The one-dimensional soft-Coulomb model of [Li–H–H]²⁺

Three electrons on a continuous line repel by w(r) = 1/√(r² + 1), in atomic units. Fixed nuclei of charges 3, 1 and 1 at x = −2, 0.5 and 2 attract each with v(x) = −3/√((x + 2)² + 1) − 1/√((x − 0.5)² + 1) − 1/√((x − 2)² + 1). E is the lowest doublet. Nuclear repulsion is not included.

Bounds, including those on v, orbital energies and Onsager's cost, are rounded outwards (lower ones down, upper ones up). Gaps and the percentage recovered come from the printed numbers.

Cutting the line at ±9 with Neumann conditions can only lower E, and v ≥ −0.620 outside. With one, two or three electrons out there, their repulsion dropped and the rest bounded as below, the energy is at least −5.290 − 0.620 = −5.910, −3.011 − 2 × 0.620 = −4.251 or −3 × 0.620 = −1.860. So a lower bound for |x| < 9 holds on the whole line, up to −5.910.

At the nuclei, v(−2) = −3 − 1/√7.25 − 1/√17 = −3.614, v(0.5) = −3/√7.25 − 1 − 1/√3.25 = −2.669 and v(2) = −3/√17 − 1/√3.25 − 1 = −2.282. Inside the cuts, orbitals 1 to 4 have energies of at least −3.011, −2.357, −1.892, −1.461. Dropping w gives E ≥ −2 × 3.011 − 2.357 = −8.379.

Onsager: w is positive definite, so the three electrons with countercharges 1.6, 0.8 and 0.4 at −2, 0.5 and 2 have energy ≥ 0, self-terms included. In place of their repulsion, v becomes −1.4/√((x + 2)² + 1) − 0.2/√((x − 0.5)² + 1) − 0.6/√((x − 2)² + 1), at a cost of ½(3 + 1.6² + 0.8² + 0.4²)w(0) + 0.32w(1.5) + 1.28w(2.5) + 0.64w(4) ≤ 3.989. The new levels inside the cuts give E ≥ −2 × 1.237 − 0.873 − 3.989 = −7.336, recovering 66% of w's effect (about 1.57).

A preliminary trial state gives E ≤ −6.8. Bazley's inequality w ≥ P[P(w + c)⁻¹P]⁻¹P − c holds for any projection P and shift c > 0. If P keeps the orbital products with energy under the cutoff −6.8 + 3c, all others stay at or above −6.8, and a finite matrix gives the bound. Projected singly, the pairs in the orbitals (1,1,2), even or odd under exchange, would trade means for harmonic means:
pair | number | ⟨w⟩ | 1/⟨1/(w + 0.2)⟩ − 0.2
(1,1) even | 1 | 0.766 | 0.718
(1,2) odd | 1.5 | 0.505 − 0.072 ≈ 0.433 | 0.398
(1,2) even | 0.5 | 0.505 + 0.072 ≈ 0.577 | 0.498
First order is about −8.379 + 0.766 + 1.5 × 0.433 + 0.5 × 0.577 ≈ −6.675. The cutoff −6.2 keeps 22 doublets and gives −6.824. The best trial state's main configurations in the first eight orbitals have these uncertified weights.
orbitals | energy | in that matrix's lowest state | in the best trial state
(1,1,2) | −2 × 3.011 − 2.357 = −8.379 | 0.8181 | 0.8135
(1,1,3) | −2 × 3.011 − 1.892 = −7.914 | 0.1364 | 0.1374
(1,1,4) | −2 × 3.011 − 1.461 = −7.483 | 0.0247 | 0.0255
(1,2,3) | −3.011 − 2.357 − 1.892 = −7.260 | 0.0144 | 0.0142
(1,2,4) | −3.011 − 2.357 − 1.461 = −6.829 | 0.0033 | 0.0040
(2,2,3) | −2 × 2.357 − 1.892 = −6.606 | 0.0009 | 0.0013
(2,3,3) | −2.357 − 2 × 1.892 = −6.141 | left out | 0.0009
all others | – | 0.0022 | 0.0032

Rayleigh–Ritz with walls at ±9 gives upper bounds, and gaps are relative to w's effect, 1.57.
c | cutoff | Neumann states | lower | upper | gap | time
0.2 | −6.2 | 22 | −6.824 | −6.804 | 1.3% | 20 ms
0.5 | −5.3 | 59 | −6.8137 | −6.8078 | 0.38% | 50 ms
1 | −3.8 | 192 | −6.8108 | −6.8092 | 0.10% | 80 ms
2 | −0.8 | 866 | −6.80983 | −6.80962 | 0.013% | 0.48 s
At the fixed cutoff −3.8, c = 0.05 gives −6.8134, c = 0.5 gives −6.8115, c = 1 gives −6.8108 and c = 1.1 gives only the omitted states' −3.8 − 3 × 1.1 = −7.1. Altogether −6.80983 ≤ E ≤ −6.80962.

Moving the three nuclei gives:
spacings | nuclear repulsion | that plus E
1.5, 0.5 | w(0.5) + 3w(1.5) + 3w(2) = 3.9002 | [−3.91072, −3.91041]
2, 1 | w(1) + 3w(2) + 3w(3) = 2.9974 | [−4.25283, −4.25228]
2.5, 1.5 | w(1.5) + 3w(2.5) + 3w(4) = 2.396479 | [−4.41336, −4.41314]
3, 2 | w(2) + 3w(3) + 3w(5) = 1.9842 | [−4.48417, −4.48366]
4, 3 | w(3) + 3w(4) + 3w(7) = 1.4681 | [−4.5167, −4.5151]
The total falls at each step outwards.